Sum-rule bounds on the Van Vleck susceptibility of cyanate

Cyanate, NCO⁻, is linear, in the order N–C–O along z. It has N–C = 1.19 Å and C–O = 1.23 Å. Ĥ is the Coulomb Hamiltonian of 10 electrons (12 more are frozen) in 10 orbitals: 1π⁴ 7σ² 2π⁴ of Hartree–Fock (RHF) in aug-cc-pVDZ, and the 5 virtual combinations spanning their coupled response to a magnetic field along x. Its rounded integrals define a finite-basis problem, not the continuum one. Energies are in Eh, with totals counted from E(RHF) = −167.236 Eh. The Fock levels are 1π −0.358 (54% on O), 7σ −0.314 (88% on N), 2π −0.159 (57% on N), v₁ 0.587, v₂ 0.603, v₃ 0.932, v₄ 1.200 and v₅ 1.479. Percentages are uncertified weights of orbitals on atoms and, below, of vectors in excitations i → a of the RHF determinant (only the largest are listed).

ψ is the lowest of 4936 ¹A₁ states (in C₂v). An excited state n, at ω above it, has strength s = |⟨n|L_x|ψ⟩|², with the electrons' angular momentum taken about the centre of nuclear charge. Bound ξ_xx = ½Σs/ω in atomic units, from the sums m_k = Σsωᵏ, which are expectation values in ψ, and a sharp floor under ω. Bounds are rounded outwards. Widths are taken from the printed bounds; other table entries, intermediate steps and diagnostics use unrounded values.

L_x takes ψ into 4836 excited ¹B₂ states, as 22% 7σ → v₁, 21% 2π → v₂ and 20% 1π → v₄. The lowest (86% 2π → v₂) has ω ≥ Δ = 0.490. Both ψ and Δ come from an untimed diagonalization, and are then verified. The sums are m₀ = 21.9285, m₁ = 20.0130, m₂ = 21.2329 and m₃ = 25.4098. Putting every ω at Δ gives Unsöld's ξ_xx ≤ ½m₀/Δ = 10.964/0.490 ≈ 22.4. The mean is a₁ = m₁/m₀ = 0.91265, so by convexity ξ_xx ≥ 10.964/0.91265 ≈ 12.0. With the variance b₁² = m₂/m₀ − a₁² ≈ 0.13535, the worst case is a 2×2 matrix with elements a₁, b₁ and a* that has one level at Δ. That needs a* = 0.490 + 0.13535/(0.91265 − 0.490) ≈ 0.8102, so ξ_xx ≤ 10.964/(0.91265 − 0.13535/0.8102) ≈ 14.8. From m₃ the true element is a₂ ≈ 1.120, and 10.964/(0.91265 − 0.13535/1.120) ≈ 13.84 is a lower bound again. In general the sums through m_2k fix k Lanczos steps, and ξ_xx = ½m₀/(a₁ − b₁²/(a₂ − b₂²/…)). As the derivatives of 1/ω alternate in sign, this is too low when cut off after a_k (Gauss), and too high when closed by the a* that puts a pole at Δ (Radau):
k | a_k | b_k | a* | ξ_xx ≥ | ≤ | width/middle
1 | 0.9126 | 0.3679 | 0.8102 | 12.0 | 14.8 | 21%
2 | 1.120 | 0.2996 | 0.7803 | 13.84 | 14.10 | 1.9%
3 | 1.332 | 0.6985 | 1.375 | 13.985 | 14.040 | 0.39%
4 | 2.446 | 1.114 | 1.648 | 14.011 | 14.027 | 0.11%
5 | 2.823 | 1.035 | 1.402 | 14.0184 | 14.0223 | 0.028%

The 5 steps take 78 ms. At k = 2, Gauss puts the rounded strengths 13.93 at 0.634 and 8.00 at 1.398, and Radau 5.89 at 0.490, 10.35 at 0.838 and 5.70 at 1.484. The uncertified spectrum's main lines are 1.78 at 0.491 (86% 2π → v₂), 6.16 at 0.561 (80% 7σ → v₁) and 5.86 at 0.803 (91% 2π → v₃). Radau's pole at Δ gives 43% of its bound, but the real level only 13% of ξ_xx. The upper side has 30% of the unrounded slack.

For comparison, coupled Hartree–Fock with all electrons and all of aug-cc-pVDZ gives ξ_xx = 18.3 (uncertified).